Ground-state conditions on ⟨X⟩ for the transverse-field Ising ferromagnet on the bond-decorated square-octagon lattice, J = (−1, −1), h = 0.8

Spins 1/2 with Pauli matrices X, Y, Z sit on the infinite square-octagon lattice with an extra site on every bond. Its 2D cell has ten sites (A1 to A4, B1 to B4, C1, C2), and C1(0,1) is C1 shifted by (0,1) cells. Each cell's twelve bonds form two symmetry classes:
class 1, J₁ = −1: A1–B1, A1–B2, A2–B1, A2–B3, A3–B3, A3–B4, A4–B2, A4–B4 (making octagons)
class 2, J₂ = −1: A1–C1, A2–C2, A3–C1(0,1), A4–C2(1,0) (making three-site paths)
H = Σ J ZᵢZⱼ − h Σ Xᵢ counts each bond once, with h = 0.8. Bound x(A), the mean of ⟨X⟩ over the A sites, from both sides, for every periodic state that has the least energy per site, e.

Bounds and ranges are rounded outwards (lower ends down, upper ends up). Widths and percentages come from the printed numbers.

Let z₁, z₂ be the means of ⟨ZZ⟩ over each class and x(A), x(B), x(C) those of ⟨X⟩ over each letter's sites. Then e = −0.8 z₁ − 0.4 z₂ − 0.32 x(A) − 0.32 x(B) − 0.16 x(C). A ground state is stationary, ⟨[H, O]⟩ = 0 for any local O. It is also stable, ⟨P†[H, P]⟩ ≥ 0, as no local operator P can lower its energy (Bratteli–Kishimoto–Robinson). Both conditions are linear in the state, so they survive averaging over symmetries.

Call A1 site 0 and its neighbours B1, B2, C1 sites 1 to 3. Then
  [H, Z₀]/2i = 0.8 Y₀
  [H, Y₀]/2i = −0.8 Z₀ + X₀Z₁ + X₀Z₂ + X₀Z₃
For P = aZ₀ + ibY₀, stability reads a²(0.8 x(A)) + 2ab(0.8) + b²(0.8 x(A) + 2z₁ + z₂) ≥ 0 for all real a and b. So x(A) > 0 and, since |⟨ZZ⟩| ≤ 1, the determinant gives 0.8 x(A)² + 3x(A) ≥ 0.8. That alone proves x(A) ≥ 0.250.
Stationarity of Y₀Z₁, with equivalent strings merged, is
  x(A) + 0.8 ⟨Y₀Y₁⟩ − 0.8 z₁ + ⟨X₀Z₁Z₂⟩ + ⟨X₀Z₁Z₃⟩ = 0.

Any state bounds e from above. These repeat a unit along the given cell vectors, perhaps with commuting or disjoint gates on top, so that interval arithmetic can evaluate them on the infinite lattice.
optimized unit | repeated by | e ≤
ten unentangled spins | (1,0) (0,1) | −1.3376
ten spins with 12 commuting gates exp(−iθSᶻSᶻ), one a bond, in local axes | (1,0) (0,1) | −1.3399
one 11-site and one 9-site cluster | (1,0) (0,2) | −1.3396
two 10-site clusters joined by four 4-site gates | (1,1) (1,−1) | −1.3401

The matrix ⟨P†Q⟩ over any list of operators is positive semidefinite in every state. A ground state averaged over symmetries keeps its energy, so entries can be equated under translations and 8 point operations, and many vanish or coincide by spin symmetries and time reversal. Optimizing over the remaining entries, or moments, is a semidefinite program, whose dual certificate is verified in interval arithmetic. Lists are centred on A1, B1 and C1, with 1 included, and reach is the sum of an operator's sites' distances from the centre, in bonds. This positivity uses X, Y, Z to reach 4 (54+54+57); H's own bond strings to reach 5 (12+10+10); other Pauli strings on bonds to reach 3 (48+48+48); products of spins two steps apart to reach 2 (54+45+45). Stability uses X, Y, Z to reach 3 (39+33+33); bond strings to reach 1 (27+18+18). The equations come from those short products O of two listed operators whose commutator needs no new moment. Each row minimizes and maximizes x(A), and also e where no trial energy is assumed.
row | constraints | moments | equations | x(A) | width, of the possible 2 | e | seconds for x(A)
1 | positivity, and e at most the unentangled state's | 1283 | 0 | 0.217 to 0.389 | 8.6% | ≥ −1.3419 | 2
2 | positivity, and e at most the best trial state's | 1283 | 0 | 0.248 to 0.359 | 5.6% | ≥ −1.3419 | 2
3 | positivity and stationarity, with no trial state | 1283 | 95 | −0.847 to 0.847 | 85% | −1.3416 to 1.3416 | 2
4 | row 3, and stability for P on one site | 1283 | 95 | 0.277 to 0.754 | 24% | −1.3416 to −0.8526 | 3
5 | row 3, and stability for sums of one-site operators | 1300 | 109 | 0.279 to 0.716 | 22% | −1.3416 to −0.9255 | 2
6 | row 5, with bond strings in those sums | 1402 | 163 | 0.293 to 0.643 | 18% | −1.3416 to −1.1003 | 4
7 | row 6 without stationarity | 1402 | 0 | 0.291 to 0.686 | 20% | −1.3419 to −1.0675 | 4
8 | row 6, and e at most the best trial state's | 1402 | 163 | 0.293 to 0.311 | 0.90% | ≥ −1.3416 | 4
9 | row 8 with longer lists | 3418 | 539 | 0.293 to 0.304 | 0.55% | ≥ −1.3408 | 38

Row 9 takes X, Y, Z to reach 5 (81+72+75); H's own bond strings to reach 7 (18+18+18); three-spin products to reach 2 (81+27+27) for positivity and X, Y, Z to reach 4 (54+54+57); bond strings to reach 3 (54+54+54) for stability. The trial energy alone (row 2) leaves a window of 0.111, stability and stationarity alone (row 6) leave 0.35, and together (row 8) they leave 0.018. With no wavefunction at all, the conditions prove e ≤ −1.1003, which is weaker than even the unentangled state.

The rows' certificates aren't printed. Row 9 gives the best lower bound on e, and a trial state the best upper one. So −1.3408 ≤ e ≤ −1.3401. Quantum Monte Carlo on 1000 sites at temperature 1/10 gives an uncertified −1.3405 ± 0.0002.
The result is 0.293 ≤ x(A) ≤ 0.304, from row 9. The unentangled state has 0.278, which is ruled out, and the best trial state has 0.293. Row 8 also bounds other symmetry-averaged means:
mean | proved range
z₁ | 0.868 to 0.881
z₂ | 0.866 to 0.881
x(B) | 0.395 to 0.412
ZZ on A1–A2 (2 steps apart) | 0.892 to 0.911
ZZ on A1–A3(0,−1) (2 steps apart) | 0.887 to 0.911
ZZ on A1–B3 (3 steps apart) | 0.851 to 0.876

At other fields, row 6 needs no trial state to give:
h | x(A) | e | width of e's range, relative to its lower end
0.2 | 0.067 to 0.177 | −1.2087 to −0.7815 | 35%
0.4 | 0.136 to 0.391 | −1.2348 to −0.8401 | 32%
0.6 | 0.211 to 0.548 | −1.2788 to −0.9534 | 25%
1 | 0.385 to 0.710 | −1.4244 to −1.2646 | 11%
1.2 | 0.490 to 0.764 | −1.5288 to −1.4354 | 6.1%
1.6 | 0.735 to 0.849 | −1.8078 to −1.7880 | 1.1%